An image state above a dielectric film

A film of thickness d = 2 and permittivity 3 lies on a metal, so v = 0.125/z + 0.1875Σ (−0.5)ⁿ⁻¹/(z + 2n) over n ≥ 1. In atomic units H = −½ d²/dz² + V on the continuum z > 0, with a hard wall at 0 and V = −v. Enclose E, the third level.

Bounds are rounded outwards (lower ones down, upper ones up), and coefficients so as to raise the parabola. Gaps and percentages come from the printed numbers.

Near 0, v ≈ 0.125/z + 0.07602, and far out v ≈ 0.25/z − (1/6)/z². Since V ≥ −0.25/z, the Coulomb level with two nodes, n = 3, gives E ≥ −0.25²/(2·3²) = −1/288. V is concave in z², so it lies below the parabola −0.003102 + 0.00000007155z² that touches at z = 120. Its frequency is ω = √0.0000001431, so E ≤ −0.003102 + 5.5ω ≤ −0.001021.

Some values, each from the unrounded v:
z | z·v | V | parabola
2 | 0.196 | −0.0980 | −0.00310
6 | 0.226 | −0.0376 | −0.00310
20 | 0.242 | −0.0121 | −0.00307
30 | 0.245 | −0.00815 | −0.00304
50 | 0.247 | −0.00493 | −0.00292
60 | 0.247 | −0.00412 | −0.00284
90 | 0.248 | −0.00276 | −0.00252
200 | 0.249 | −0.00125 | −2.40e-4
300 | 0.249 | −8.31e-4 | 0.00334

Temple's E ≥ ⟨H⟩ − variance/(ρ − ⟨H⟩) needs a floor ρ under all but three levels. Counting nodes in a staircase below V gives ρ = −0.00184.

Lehmann's and Ritz's bounds from z (1 + (α − 0.125)z)exp(−αz), with a geometric sequence of α chosen afresh in each row. The moments (uncertified) are Ritz's, and the variance is that of the mixture with the highest Temple bound. Gaps are relative to the binding at the best upper bound.
functions | first α | ratio | ⟨z⟩ | ⟨v⟩ | variance | lower | upper | gap/binding | seconds, given the α
3 | 0.055 | 1.5 | 73.5 | 0.00424 | 5.8e-7 | −0.00348 | −0.00291 | 0.18 | 0.02
4 | 0.06 | 1.5 | 63.2 | 0.00571 | 1.8e-7 | −0.00323 | −0.00307 | 0.052 | 0.02
5 | 0.06 | 1.5 | 62.8 | 0.00574 | 8.6e-8 | −0.003129 | −0.003077 | 0.017 | 0.02
7 | 0.04 | 1.5 | 60.4 | 0.00591 | 1.4e-8 | −0.0030954 | −0.0030895 | 0.0019 | 0.02
10 | 0.06 | 1.3 | 60.0 | 0.00595 | 5.9e-10 | −0.00309133 | −0.00309119 | 4.5e-5 | 0.05
14 | 0.04 | 1.3 | 60.0 | 0.00594 | 2.7e-12 | −0.0030912318 | −0.0030912302 | 5.2e-7 | 0.06

So −0.0030912318 ≤ E ≤ −0.0030912302. Half of the variance comes from z < 12 with three functions, and from z < 130 with 14. Relative to the binding energy, the earlier lower bound falls short of the best upper one by 12% (Coulomb). The state is bound by about 84.1 meV, 3.2 nm above the wall on average.

Some low levels:
level | parabola | lower | upper
1 | −0.0122 | −0.0226078 | −0.0226077
2 | −0.00247 | −0.0065829 | −0.0065825
3 | −0.001021 | −0.0030913 | −0.0030912
4 | −0.000551 | −0.0017888 | −0.0017887
The first two levels' upper bounds give binding energies in the ratio 3.4, against 4 for 1/z.